Rabi-coupled bosons on the zigzag chain at filling 1

Each site of the infinite zigzag chain (short bonds join i to i + 1, and long bonds i to i + 2) holds any number of bosons a and b, with n = n_a + n_b. A site has 2 short bonds and 2 long bonds.
H = −Σ_short K_ij − 0.1 Σ_long K_ij + Σ u_i, with K_ij = a_i†a_j + b_i†b_j + h.c. and u = 3n_a(n_a − 1) + 3n_b(n_b − 1) − ½(a†b + b†a).
Bound e, the lowest energy per site at mean density ⟨n⟩ = 1.

Bounds and percentage ranges are rounded outwards (lower ends down, upper ends up). Gaps and other percentages come from the printed numbers.

Anderson's bound writes H as a sum of overlapping cluster Hamiltonians h, each at least its lowest level. A chemical potential handles the density: replacing u by v = u + n shifts e by 1. Each h conserves N = Σ n, so small N can be diagonalized (levels at or near the minimum are rounded down, to certified floors). For the tail of large N, h is bounded by a sum of one-site floors, since ±K_ij ≤ n_i + n_j, and minimizing over the composition, with a†b + b†a ≤ n, gives u ≥ (3/2)n² − (7/2)n.
A short bond has h = −K₁₂ + (5/11)(v₁ + v₂). On |b, b⟩, |a, b⟩, |a, a⟩, |b², 0⟩, |ab, 0⟩, |a², 0⟩ (symmetrized) it is [10/11, −(5/22)√2, 0, −2, 0, 0; −(5/22)√2, 10/11, −(5/22)√2, 0, −2, 0; 0, −(5/22)√2, 10/11, 0, 0, −2; −2, 0, 0, 40/11, −(5/22)√2, 0; 0, −2, 0, −(5/22)√2, 10/11, −(5/22)√2; 0, 0, −2, 0, −(5/22)√2, 40/11]. For N = 0…5 the lowest levels are 0, −0.773, −1.2635, −1.164, −0.604, 0.819. For whole n the floor is (15/22)n² − (47/22)n ≥ 2n − 69/11 on each end, so h ≥ 2N − 138/11, which is at least −0.5455 from N = 6 on.
A long bond has 0.1 times the h of a short bond.
So e ≥ −1 − 1.2635 − 0.1264 ≥ −2.390.

Trial states bound e from above. The best Gutzwiller product of one-site states that was found has probabilities P(0), P(1), … ≈ 0.268, 0.490, 0.218, 0.023, 0.001, <0.001, … with |⟨a⟩| = 0.65 and |⟨b⟩| = 0.65. From its unrounded amplitudes, on-site energy −0.0471 and hopping −1.8756 give e ≤ −1.922. Products of clusters of 2 sites, holding 1/2 of the short bonds, give −1.961. Matrix-product states of bond dimension 2, 4 and 8 give −2.001, −2.038 and −2.043.

In the table, a cluster's bonds first have equal weights within a class, each with its share of its ends. Then each u, n and bond gets its own weight. The chemical potential is optimized for every entry. Sectors up to the listed N are certified one by one, on symmetric states, which hold the lowest level by Perron–Frobenius. Gaps from the reweighted bounds to −2.043 are relative to T = 1.94, the size of the hopping energy in the matrix-product state.
clusters | sites | N ≤ | states in the largest sector | e ≥ (equal) | e ≥ (reweighted) | gap | seconds
bonds | 2, 2 | 18 | 670 | −2.390 | −2.390 | 18% | 0.8
pairs of adjacent bonds of one class | 3, 3 | 10 | 1547 | −2.197 | −2.195 | 7.8% | 0.7
triangles | 3 | 10 | 1547 | −2.191 | −2.190 | 7.6% | 0.3
two triangles on one bond | 4 | 12 | 25236 | −2.137 | −2.128 | 4.4% | 4

Once averaged over the lattice's symmetries, a state has the same ⟨n⟩, ⟨u⟩ and ⟨K⟩ throughout each class, and reweighting exploits that. The optimum of the equally weighted two triangles on one bond has these uncertified averages:
part | averages | its best share of the class's u or K
α: 2 sites of degree 2 | ⟨n⟩ = 1.00, ⟨u⟩ = −0.166 | 0.23
β: 2 sites of degree 3 | ⟨n⟩ = 1.00, ⟨u⟩ = −0.116 | 0.77
2 short bonds α–β | ⟨K⟩ = 1.86 | 0.53
2 long bonds α–β | ⟨K⟩ = 1.71 | 1.00
1 short bond β–β | ⟨K⟩ = 1.78 | 0.47
After reweighting, ⟨u⟩ = −0.127 on sites, ⟨K⟩ = 1.83 on short bonds and ⟨K⟩ = 1.75 on long bonds. Leaving the weights of n, of u or of the bonds unoptimized gives −2.129, −2.133 or −2.135. With all weights free, also making equivalent sites agree on every P(n) up to n = 4 gives −2.127. At the reweighted optimum (−2.128) the 4-site cluster has N = 4, and P(n) ≈ 0.248, 0.518, 0.220, 0.014, <0.001, … on a site of degree 3, against 0.254, 0.511, 0.218, 0.017, <0.001, … in the matrix-product state. Thus −2.127 ≤ e ≤ −2.043, and the Gutzwiller bound is too high by 6.2% to 11% of T.

With the hopping scaled by s, using reweighted triangles:
s | e ≥ | Gutzwiller e ≤
1/4 | −0.757 | −0.664
1/2 | −1.203 | −1.039
3/4 | −1.687 | −1.465
5/4 | −2.705 | −2.400
3/2 | −3.228 | −2.892
2 | −4.288 | −3.905
As e is concave in s, the true hopping energy at s = 1 is at least (−4.288 + 2.043)/1 = −2.245 and at most (−2.043 + 0.757)/0.75 < −1.714.